Bounding an observable with 2-RDM conditions: 7 electrons in 6 orbitals of the radical C[CH]N with its C1–C2–N–H8 dihedral at 90°

The radical C₂H₆N (SMILES C[CH]N, with its heavy atoms numbered from the left), turned about its C2–N bond so that the dihedral C1–C2–N–H8 is 90° (from 168°). Bond lengths in Å: C2–N 1.40; C1–H6 1.10. We keep 7 electrons in 6 localized ROHF/6-31G* orbitals of the doublet, and freeze the other 18. Filled in the mean field: 1 = σ(C2–N), 2 = σ(C1–H6), 3 = sp(N). Half filled: 4 = p(C2). Empty: 5 = σ*(C1–H6), 6 = σ*(C2–N).

H = Σ h_pq E_pq + ½ Σ (pq|rs)(E_pq E_rs − δ_qr E_ps), where E_pq = a_p†a_q + b_p†b_q, and a and b annihilate up and down electrons. Our bounds are for this finite model, defined by these rounded integrals, with h_pq = h_qp, (pq|rs) = (qp|rs) = (rs|pq) and all others zero. Repulsion integrals under 5 were replaced by their mean field. All energies are in millihartree.
h11 = −3583, h22 = −2439, h33 = −2855, h44 = −2374, h55 = −1555, h66 = −2438, h12 = −2, h13 = −140, h14 = −28, h16 = 148, h23 = 4, h24 = −85, h25 = −100, h26 = 7, h34 = −9, h36 = 69, h45 = 50, h46 = 44, h56 = −17
(11|11) = 782, (11|22) = 231, (11|33) = 538, (11|44) = 457, (11|55) = 232, (11|66) = 692, (22|22) = 673, (22|33) = 197, (22|44) = 269, (22|55) = 622, (22|66) = 242, (33|33) = 686, (33|44) = 304, (33|55) = 195, (33|66) = 508, (44|44) = 553, (44|55) = 272, (44|66) = 479, (55|55) = 626, (55|66) = 243, (66|66) = 676
(13|13) = 42, (14|14) = 27, (16|16) = 164, (24|24) = 18, (25|25) = 151, (36|36) = 28, (45|45) = 14, (46|46) = 30
(11|13) = 7, (11|14) = 10, (11|16) = −47, (11|24) = 33, (11|25) = 21, (11|36) = −22, (11|45) = −35, (11|46) = −21, (22|13) = 9, (22|14) = 6, (22|16) = 26, (22|24) = −56, (22|26) = −7, (22|36) = −6, (22|45) = 35, (22|46) = 11, (33|13) = 36, (33|14) = 14, (33|16) = −128, (33|24) = 16, (33|25) = 13, (33|34) = 19, (33|36) = −6, (33|45) = −16, (33|46) = −19, (44|14) = −23, (44|16) = 90, (44|24) = 43, (44|25) = 26, (44|34) = −10, (44|36) = −17, (44|45) = −41, (44|46) = −8, (55|13) = 9, (55|16) = 27, (55|24) = −49, (55|26) = −6, (55|36) = −6, (55|45) = 35, (55|46) = 10, (66|14) = 9, (66|16) = −16, (66|24) = 35, (66|25) = 25, (66|36) = −18, (66|45) = −37, (66|46) = −11
(13|16) = −11, (13|36) = −25, (13|46) = −5, (14|16) = −13, (14|46) = 23, (16|24) = 10, (16|25) = 7, (16|34) = −10, (16|36) = −8, (16|45) = −11, (16|46) = 11, (24|25) = 18, (24|45) = −12, (25|45) = −25, (46|56) = −5

We want two-sided bounds on A = E54, the one-electron density matrix element between p(C2) and σ*(C1–H6), in the lowest doublet. Which conditions matter for it? The variational 2-RDM (two-electron reduced density matrix) lower bound, or bootstrap, is a semidefinite program. Its unknowns are the one- and two-body moments (expectation values), and it minimizes ⟨H⟩ under conditions that the true state meets. The moments that it finds, the minimizer, need not be those of any state. They can be taken real, and averaged over spin rotations. For an open shell, averaging over rotations makes the program smaller but the bound weaker. We start with the sum rules ⟨N⟩ = 7, ⟨E_pq N⟩ = 7⟨E_pq⟩ and ⟨S²⟩ = ¾, and with ⟨O†O⟩ ≥ 0 for every O that removes two electrons (the P condition), adds two (Q) or moves one (G). To bound A, we minimize ⟨A⟩ or ⟨−A⟩ instead, with the ceiling ⟨H⟩ ≤ −12220.80, which is just above the energy of the trial state. At each step we try further conditions, going on to larger ones, up to a limit, if none gains much. We shortlist them by their results, and from that list keep the cheapest that narrows the range at least two thirds as much as the best. Tables also give the gain in the energy bound.

For orbital 1, say, α1 = a1†a1, β1 = b1†b1, α1′ = 1 − α1, n1 = E11, m1 = 2 − n1, S1 is its spin, and s1 and d1 project on single and double occupation. A configuration lists the number of electrons in each orbital. We compare with a trial state, here the lowest doublet eigenvector, at −12220.810. Its main configurations, with their weights rounded down, are 222100 98.3%, 202120 0.76%, 022102 0.56%, 122101 0.10%, 212110 0.04%, 212020 0.03%. Numbers are computed in floating point unless they are called proved. Proved bounds are rounded outwards. Unproved energies and gains can be off by 1 in their last digit, as we round them so that they add up. Working uses the printed numbers, an expectation value given without working uses the unrounded moments, and a 0 may be a small number rounded.

The trial state has ⟨A⟩ = 0.0039. Adding λA to H, made Hermitian, would change its energy by λ⟨A⟩ − ½χλ² to second order, with χ = 0.677 per hartree. So actual states with a small extra energy g can shift ⟨A⟩ by about √(2χg). P, Q and G bound the energy by −12222.555, which is g = 1.755 below the ceiling, and that suggests a range of ±0.0487. Diagonalizing H + λA for all λ shows that actual doublet states within that g shift it by −0.0487 and +0.0487 at most.

Step 1. The range is −0.0429 to 0.0553, a width of 0.0982. We always look at the end that is further from the trial state's value. Here that is the upper end, the minimizer of ⟨−A⟩. We show a few of the moments, rounded, in units of 10⁻⁴. We mostly pick ones that differ a lot from the trial state's, or that A or a test below depends on.
moment | meaning | trial state | minimizer
s4 | p(C2) singly occupied | 9990 | 9956
S4·S5 | spin correlation of p(C2) and σ*(C1–H6) | −2 | −23
S4·S6 | spin correlation of p(C2) and σ*(C2–N) | −4 | 9
E54 | an electron from p(C2) to σ*(C1–H6) | 39 | 553
E61 | an electron from σ(C2–N) to σ*(C2–N) | 34 | 55
E54m4 | an electron from p(C2) to σ*(C1–H6), times holes in p(C2) | 26 | 521
E41E64 | electrons from σ(C2–N) to p(C2) and from p(C2) to σ*(C2–N) | −438 | −697
Against the trial state, the minimizer changes the terms of H that move no electrons by +4.85. Among the others, it saves most on moving an electron from σ(C2–N) to σ*(C2–N) (−1.38), then a pair from σ(C2–N) to σ*(C2–N) (−0.91), then an electron from σ(C1–H6) to σ*(C1–H6) (−0.59).

In the first two steps we search separately for broken equations ⟨[H, E_pq]⟩ = 0, and may reserve a numbered test for one of them, even if other kinds of test promise more. To find the other numbered tests, we scan thousands of simple inequalities at the minimizer, and pick a few that it breaks, favouring short ones with a large estimated gain.

(1) An eigenstate's energy doesn't change to first order when σ*(C1–H6) is rotated into p(C2), so ⟨[H, E45]⟩ = 0. We write out the commutator's largest terms, with the moments as plain numbers, and add the others last.
⟨[H, E45]⟩ = ⟨41 − 41 s4 − 498 E54 − 253 E54m4 + 117 E42E54 + 18 E52² + 63 E61E54 + …⟩ = 41 − 41(0.9956) − 498(0.0553) − 253(0.0521) + 117(0.0488) + 18(−0.176) + 63(0.0292) + 1.15 ≈ −35.01, which is impossible.

(2) The spin of p(C2) can couple to σ*(C2–N) only while that holds one electron, and S4·S6 is −¾ in a singlet and ¼ in a triplet. So S4·S6 ≤ ¼ s6.
⟨¼ s6 − S4·S6⟩ = ¼(2) − 9 = −8.5, which is impossible. The trial state gives 7.7.

Erdahl's T1 condition is ⟨O†O + OO†⟩ ≥ 0 for any sum O of products of three annihilators. The three-body terms cancel.
(3) This tests the amplitude for moving an electron from σ(C2–N) to σ*(C2–N) with the T1 operators u = a1b4a6, v = a1b1a4 and w = a4a6b6, writing (u,v) for ⟨u†v + vu†⟩.
(u,u) = ⟨α1β4α6 + α1′β4′α6′⟩ = ⟨α1′ − α1′β4 − α1′α6 + β4α6⟩ = 72 − 37 − 72 + 35 = −2, which is already impossible
(v,v) = ⟨α1β1α4 + α1′β1′α4′⟩ = ⟨α4 + α1′β1′ − α1′α4 − β1′α4⟩ = 4990 + 70 − 34 − 37 = 4989
(w,w) = ⟨α4α6β6 + α4′α6′β6′⟩ = ⟨1 − α4 − α6 − β6 + α4α6 + α4β6 + α6β6⟩ = 10000 − 4990 − 75 − 75 + 41 + 35 + 74 = 5010
(u,v) = ⟨a6†b4†b1a4⟩ = −226
(u,w) = ⟨−a4†b6†b4a1⟩ = 226
(v,w) = ⟨a6†b6†b1a1⟩ = −778
For O = 20u + v − w, (O,O) = 400(−2) + 4989 + 5010 + 40(−226) − 40(226) − 2(−778) = −7325, which is impossible. The trial state gives 3668.

T2 is like T1, but for products of a creator followed by two annihilators. Three sets in braces give the orbitals for each of O's three factors. Doublet or quartet limits O to that spin. We can ask that a few orbitals have a positive reduced density matrix, with only the electron numbers and spins that the other orbitals can complete. Its higher moments are new unknowns, shared with any other condition on those orbitals. A triangle inequality says that the probabilities of an occupation pattern on three spin orbitals and of its opposite have a nonnegative sum. The Brillouin conditions are ⟨[H, E_pq]⟩ = 0, which holds in any eigenstate.
A condition's cost is its number of Lagrange multipliers: one for an equation or inequality, and r(r + 1)/2 for each spin block with r rows, which makes 2034 for P, Q and G.
To search for good orbitals for a type of condition, we estimate the gains of many choices for the end that we look at, solve with up to three of the most promising, and list the best for that end. Other candidates may just take the orbitals of a numbered test. In all we solve with 18 conditions, and list 10. From a long list like this one we also drop some at random, but never the best of all for that end.
condition | cost | energy gain | least ⟨A⟩ | greatest ⟨A⟩ | width
(2) alone | 1 | 0.025 | −0.0427 | 0.0549 | 0.0976
(1) alone | 1 | 0.000 | −0.0098 | 0.0220 | 0.0318
(3) with any coefficients | 6 | 0.399 | −0.0381 | 0.0488 | 0.0869
T1 on {4}{1,6}{1,6} | 11 | 0.490 | −0.0366 | 0.0474 | 0.0840
Brillouin conditions | 15 | 0.000 | −0.0096 | 0.0209 | 0.0305
(2) for every choice of orbitals | 30 | 0.048 | −0.0426 | 0.0548 | 0.0974
quartet T2 on {4,6}†{1,5,6}{4,5,6} | 78 | 0.325 | −0.0385 | 0.0501 | 0.0886
density matrix of {1,4,6} | 104 | 1.255 | −0.0209 | 0.0314 | 0.0523
T1 on {1,4}{4,6}{1,2,5,6} | 281 | 0.699 | −0.0329 | 0.0436 | 0.0765
all triangle inequalities | 440 | 0.055 | −0.0423 | 0.0545 | 0.0968
The Brillouin conditions close 0% of the energy gap, but 69% of the range. We keep (1) alone.

Step 2. We look at the upper end, the minimizer of ⟨−A⟩.
moment | meaning | trial state | minimizer
n5n6 | electrons in σ*(C1–H6) times electrons in σ*(C2–N) | 3 | 84
S4·S5 | spin correlation of p(C2) and σ*(C1–H6) | −2 | −47
E42 | an electron from σ(C1–H6) to p(C2) | 25 | 291
E54 | an electron from p(C2) to σ*(C1–H6) | 39 | 220
E61² | a pair from σ(C2–N) to σ*(C2–N) | −1500 | −1580

(4) An eigenstate's energy doesn't change to first order when p(C2) is rotated into σ(C1–H6), so ⟨[H, E24]⟩ = 0.
⟨[H, E24]⟩ = ⟨43 − 43 s4 − 336 E42 + 94 E42E54 − 248 E42n4 + 25 E52² + 137 E52E54 + …⟩ = 43 − 43(0.9962) − 336(0.0291) + 94(0.0778) − 248(0.0271) + 25(−0.1761) + 137(0.0147) + 0.23 ≈ −11.18, which is impossible.

(5) X = α4 + α5 − β5 takes integer values, so X(X − 1) ≥ 0.
⟨½X(X − 1)⟩ = ⟨β5 + α4α5 − α4β5 − α5β5⟩ = 101 + 30 − 61 − 97 = −27, which is impossible. The trial state gives 2.2.

We solve with 12 conditions, and list 8.
condition | cost | energy gain | least ⟨A⟩ | greatest ⟨A⟩ | width
(4) alone | 1 | 0.000 | −0.0098 | 0.0211 | 0.0309
density matrix of {4,5} | 15 | 0.013 | −0.0097 | 0.0210 | 0.0307
Brillouin conditions | 15 | 0.000 | −0.0096 | 0.0209 | 0.0305
(5) for every choice of orbitals | 30 | 0.014 | −0.0097 | 0.0213 | 0.0310
density matrix of {1,4,6} | 104 | 1.255 | −0.0036 | 0.0143 | 0.0179
quartet T2 on {4,5,6}†{1,4,5,6}{2,4,5,6} | 465 | 0.407 | −0.0078 | 0.0188 | 0.0266
doublet T2 on {1,2,5,6}†{4,6}{1,4,6} | 528 | 0.660 | −0.0071 | 0.0171 | 0.0242
T1 on {1,4,5}{3,4,6}{1,4,5,6} | 616 | 0.787 | −0.0059 | 0.0162 | 0.0221
The Brillouin conditions close 0% of the energy gap, and 4% of the range. We keep the density matrix of {1,4,6}.

Step 3. We look at the upper end, the minimizer of ⟨−A⟩. The unit is now 10⁻⁵.
moment | meaning | trial state | minimizer
d5 | σ*(C1–H6) doubly occupied | 802 | 890
n5n6 | electrons in σ*(C1–H6) times electrons in σ*(C2–N) | 31 | 1063
S4·S5 | spin correlation of p(C2) and σ*(C1–H6) | −21 | −318
E52 | an electron from σ(C1–H6) to σ*(C1–H6) | −6 | −33
E54 | an electron from p(C2) to σ*(C1–H6) | 395 | 1431

(6) W = S4·S5 − S5·S6 vanishes unless σ*(C1–H6) has an unpaired electron. If only orbital 4 has one too, W ≥ −¾, and if only 6 has, W ≥ −¼. If both have, W is 0 in the quartet and ±½√3 in the doublets. So, rounding down, W ≥ −⅞ s5.
⟨⅞ s5 + S4·S5 − S5·S6⟩ = ⅞(48) + (−318) − 32 = −308, which is impossible. The trial state gives 43.

(7) The spin of σ(C1–H6) can couple to σ*(C1–H6) only while that holds one electron. So S2·S5 ≤ ¼ s5.
⟨¼ s5 − S2·S5⟩ = ¼(48) − 31 = −19, which is impossible. The trial state gives 9.8.

T2′ extends T2 by letting each of its two squares add its own single annihilators, on any of the same orbitals, to O. The stability condition is ⟨[O†, [H, O]]⟩ ≥ 0 for every combination O of the E_pq, which keeps N and S and so can't lower the energy.
We solve with 12 conditions, and list 9.
condition | cost | energy gain | least ⟨A⟩ | greatest ⟨A⟩ | width
(6) alone | 1 | 0.002 | −0.0036 | 0.0138 | 0.0174
density matrix of {2,5} | 15 | 0.015 | −0.0036 | 0.0139 | 0.0175
Brillouin conditions | 15 | 0.002 | −0.0033 | 0.0139 | 0.0172
density matrix of {4,5,6} | 104 | 0.043 | −0.0033 | 0.0132 | 0.0165
density matrix of {2,4,5} | 104 | 0.159 | −0.0030 | 0.0112 | 0.0142
all triangle inequalities | 440 | 0.032 | −0.0035 | 0.0134 | 0.0169
T2′ on {1,4,5}†{2,5}{2,4,5} | 573 | 0.159 | −0.0025 | 0.0115 | 0.0140
stability condition | 666 | 0.000 | −0.0036 | 0.0143 | 0.0179
doublet T1 on {1,2,4}{1,4,5,6}{2,4,5,6} | 741 | 0.265 | −0.0013 | 0.0099 | 0.0112
We keep doublet T1 on {1,2,4}{1,4,5,6}{2,4,5,6}.

For comparison, we add whole conditions to P, Q and G in place of ours.
condition | cost | energy gap | width | width with the Brillouin conditions too
all of T1 | 2695 | 0.451 | 0.0499 | 0.0137
all of T2′ | 30201 | 0.008 | 0.0098 | 0.0027

For the member of the multiplet with Sz = S, which S₊ annihilates, instead of the average over rotations, P, Q and G alone would cost 5772 and leave an energy gap of 0.186.

For the conditions that we kept, the Lagrange multipliers write A and −A as constants plus terms with nonnegative expectation values (sum-of-squares certificates, too long to print). Rounding them and the trial state, checking in exact arithmetic and rounding the result outwards proves −0.0013 ≤ ⟨A⟩ ≤ 0.0100.